Randomly cut springs in a harmonic fluorite lattice: the zero-point energy

Atoms of mass 1 (A) and 1/4 (B) on the infinite fluorite lattice (fcc A sites, bonded to B sites in all the tetrahedral holes) have one displacement x each. An A site (1/3 of all) has 8 neighbours, and a B site has 4 neighbours. A bond costs ½K(x_i − x_j)², with K = 1. Independently, with probability 2/3, each bond is removed.
Bound the quantum ground-state energy per atom, e, with ħ = 1.

Bounds and ranges, including those in percent, are rounded outwards (lower ends down, upper ends up). Gaps and other percentages come from the printed bounds.

Let ξ = 1 or 0 be the factor on a bond's stiffness, so that ξ_k = ⟨ξᵏ⟩ = 1/3 for every k ≥ 1. With D the force-constant matrix in mass-weighted coordinates, e = ½ tr √D per atom. This is 1.76254 to 1.76261 if every ξ = 1, and 0 if every ξ = 0. It is jointly concave in the ξ's and, as a trace norm, jointly convex in their square roots. By Jensen's inequality, the uniform crystal with ξ = 1/3 gives e ≤ 1.018, and that with ξ = 1/9 = ⟨√ξ⟩² gives e ≥ 0.587. The latter is also the energy of two pure domains, up to rounding.

At most μ₀ = 8/9 mode per atom can have ω > 0. The moments μ_k = tr Dᵏ per atom are sums over closed walks on the springs. Staying on one has the weight K(1/m_i + 1/m_j), and stepping to another at the same atom ±K/m. Using one bond j times brings a factor ξ_j:
μ₁ = (40/3)ξ₁ = 40/9
μ₂ = (200/3)ξ₂ + (440/3)ξ₁² = 1040/27
μ₃ = (1000/3)ξ₃ + 2200ξ₁ξ₂ + 1136ξ₁³ = 10736/27
μ₄ = (5000/3)ξ₄ + (44000/3)ξ₁ξ₃ + 9400ξ₂² + 34720ξ₁²ξ₂ + 4912ξ₁⁴ = 370672/81

Now 2e sums ω over the modes, and μ_k sums ω²ᵏ. By Hölder's inequality, e ≤ ½√(μ₀μ₁) ≤ 0.9939 and e ≥ ½√(μ₁³/μ₂) ≥ 0.7548. Polynomials that are nonnegative for ω ≥ 0 and have no odd power beyond ω, summed over the modes, do better:
(ω − 1.5)²(ω − 3.5)²(ω² + 10ω + 30.25) = ω⁶ − 34.25ω⁴ + 576.4375ω² − 1312.5ω + 833.765625 ≥ 0, so 2625e ≤ 833.765625μ₀ + 576.4375μ₁ − 34.25μ₂ + μ₃, or e ≤ 0.9073.
ω(ω − 3)⁴(ω³ + 12ω² + 52.2ω + 86.4) = ω⁸ − 37.8ω⁶ + 567ω⁴ − 5103ω² + 6998.4ω ≥ 0, so 13996.8e ≥ 5103μ₁ − 567μ₂ + 37.8μ₃ − μ₄, or e ≥ 0.8069.

Such polynomials with n double roots need the moments up to μ_2n, and the best roots are Gauss nodes. The moments are exact, from an expansion in the fluctuations of ξ with the listed number of terms.
n | μ_2n/μ_(2n−1) | terms | e ≥ | e ≤ | gap/upper bound | seconds from n − 1 to n
2 | 11.5 | 502 | 0.815 | 0.905 | 9.9% | 0.005
3 | 13.2 | 5898 | 0.833 | 0.883 | 5.7% | 0.02
4 | 14.4 | 67575 | 0.843 | 0.875 | 3.7% | 0.2
5 | 15.3 | 759367 | 0.8499 | 0.8705 | 2.4% | 4
In all, 0.8499 ≤ e ≤ 0.8705.

The random mixture lies 44.6% to 48.2% above two pure domains. At other probabilities, with n = 4:
probability | μ₁ | μ₂ | e ≥ | e ≤ | excess over domains
0.1 | 12 | 178.8 | 1.6582 | 1.6625 | 4.5% to 4.9%
0.25 | 10 | 132.5 | 1.4910 | 1.4979 | 12.7% to 13.4%
0.5 | 20/3 | 70 | 1.1468 | 1.1701 | 30.1% to 32.8%
0.75 | 10/3 | 155/6 | 0.6628 | 0.6787 | 50.4% to 54.1%
0.9 | 4/3 | 122/15 | 0.28606 | 0.28761 | 62.2% to 63.2%